Weighted Anderson clusters for a spin-(½, 1) Heisenberg strip with two sites, one triangle and one square per cell

Each cell n ∈ ℤ has spins aₙ and bₙ of lengths ½ and 1 (ħ = 1), and

H = Σₙ [aₙ·bₙ + aₙ·aₙ₊₁ + aₙ·aₙ₊₂ + bₙ·bₙ₊₁].

Bound the ground-state energy per cell, e, by sharing each coupling among its copies in a finite cluster, equally and then optimally.

Gaps come from the printed, rounded bounds.

If the translates of K add up to H, then e is at least K's lowest level. All bounds are verified and rounded outwards. On the consecutive sites a₁, b₁, a₂, b₂, a₃ (written a₁…a₃), equal shares give

K = (1/2) (a₁·b₁ + a₂·b₂ + a₁·a₂ + a₂·a₃) + a₁·a₃ + b₁·b₂.

The sectors of K begin at −2.978 for total spin ½ (6 multiplets), −1.956 for 3/2 (7), −0.380 for 5/2 (4) and 2 for 7/2 (1). So e ≥ −2.978.

The lowest multiplet has ⟨a₁·b₁⟩ = −0.36 and ⟨a₂·b₂⟩ = −0.63; ⟨a₁·a₂⟩ = −0.20 and ⟨a₂·a₃⟩ = 0.17. To first order, moving part of a positive coupling to a copy with a higher mean raises the level. Optimizing and rounding gives

K = 0.65 a₁·b₁ + 0.35 a₂·b₂ + 0.35 a₁·a₂ + 0.65 a₂·a₃ + a₁·a₃ + b₁·b₂.

The sectors of K begin at −2.9224 for total spin ½, −1.982 for 3/2, −0.406 for 5/2 and 2 for 7/2. So e ≥ −2.923. This cluster's −2.922 in the table below uses the shares before rounding.

Matrix-product states of bond dimension χ give e ≤ −1.939 (χ = 2), −2.129 (χ = 4), −2.162 (χ = 8), −2.176 (χ = 16), −2.181 (χ = 32) and −2.182 (χ = 48). For 9 of the 12 clusters tried, picked by their results, the table has the lower bound with equal shares, that level's total spin, and the bound with optimized shares. A gap is the distance to −2.182 as a fraction of |e| ≈ 2.182.

cluster | spins | states | equal shares | total spin | gap | optimized | gap | time
a₁…a₃ | 5 | 72 | −2.978 | ½ | 36% | −2.922 | 34% | 0.01 s
a₁…b₃ | 6 | 216 | −2.419 | 3/2 | 11% | −2.404 | 10% | 0.02 s
b₁…b₄ | 7 | 648 | −2.511 | ½ | 15% | −2.397 | 9.9% | 0.06 s
a₁…b₄ | 8 | 1296 | −2.473 | 0 | 13% | −2.347 | 7.6% | 0.2 s
a₁…a₅ | 9 | 2592 | −2.399 | ½ | 9.9% | −2.307 | 5.7% | 0.3 s
b₁…b₅ | 9 | 3888 | −2.395 | 1 | 9.8% | −2.283 | 4.6% | 0.2 s
a₁…b₅ | 10 | 7776 | −2.322 | ½ | 6.4% | −2.242 | 2.7% | 0.4 s
b₁…a₆ | 10 | 7776 | −2.369 | ½ | 8.6% | −2.265 | 3.8% | 0.4 s
a₁…a₆ | 11 | 15552 | −2.345 | 0 | 7.5% | −2.238 | 2.6% | 1 s

So −2.238 ≤ e ≤ −2.182. The lower bound comes from the row a₁…a₆, by a separate certificate that is not printed. On a₁…a₅ optimizing gains 0.092. With the rest kept equal, reweighting aₙ·bₙ alone recovers 26% of the unrounded gain; aₙ·aₙ₊₁ alone, 30%; aₙ·aₙ₊₂ alone, 33%; bₙ·bₙ₊₁ alone, 13% (separate gains need not add up).

On a₁…a₆, the rounded shares below, listed from left to right, prove e ≥ −2.239. This cluster's −2.238 in the table above uses the shares before rounding. At the optimum, some state of the lowest level gives all copies of a term one mean. The means are uncertified.

term | copies' means at equal shares | new shares | common mean at the optimum | trial state
aₙ·bₙ | −0.86, −0.66, −0.73, −0.46, −0.94 | 0.05, 0.25, 0.3, 0.28, 0.12 | −0.686 | −0.743
aₙ·aₙ₊₁ | −0.36, −0.37, −0.18, −0.18, 0.12 | 0.09, 0.27, 0.3, 0.23, 0.11 | −0.276 | −0.310
aₙ·aₙ₊₂ | 0.14, 0.03, 0.003, −0.59 | 0.25, 0.34, 0.31, 0.1 | −0.010 | 0.082
bₙ·bₙ₊₁ | −1.48, −1.14, −1.26, −1.38 | 0.17, 0.33, 0.33, 0.17 | −1.265 | −1.211

Periodic rings have the uncertified energies per cell −2.0815 for 5 cells (above [−2.238, −2.182]) and −2.2172 for 6 (inside).

With coupling J on bₙ·bₙ₊₁, the cluster a₁…a₃ has these rounded best shares. The upper bounds use χ ≤ 16.

J | equal-share bound | shares of aₙ·bₙ | aₙ·aₙ₊₁ | e ≥ | e ≤
0.25 | −1.736 | 0.9, 0.1 | 0.55, 0.45 | −1.641 | −1.351
0.5 | −2.119 | 0.68, 0.32 | 0.3, 0.7 | −1.994 | −1.604
1.5 | −3.909 | 0.6, 0.4 | 0.4, 0.6 | −3.882 | −2.798
2 | −4.871 | 0.6, 0.4 | 0.4, 0.6 | −4.857 | −3.451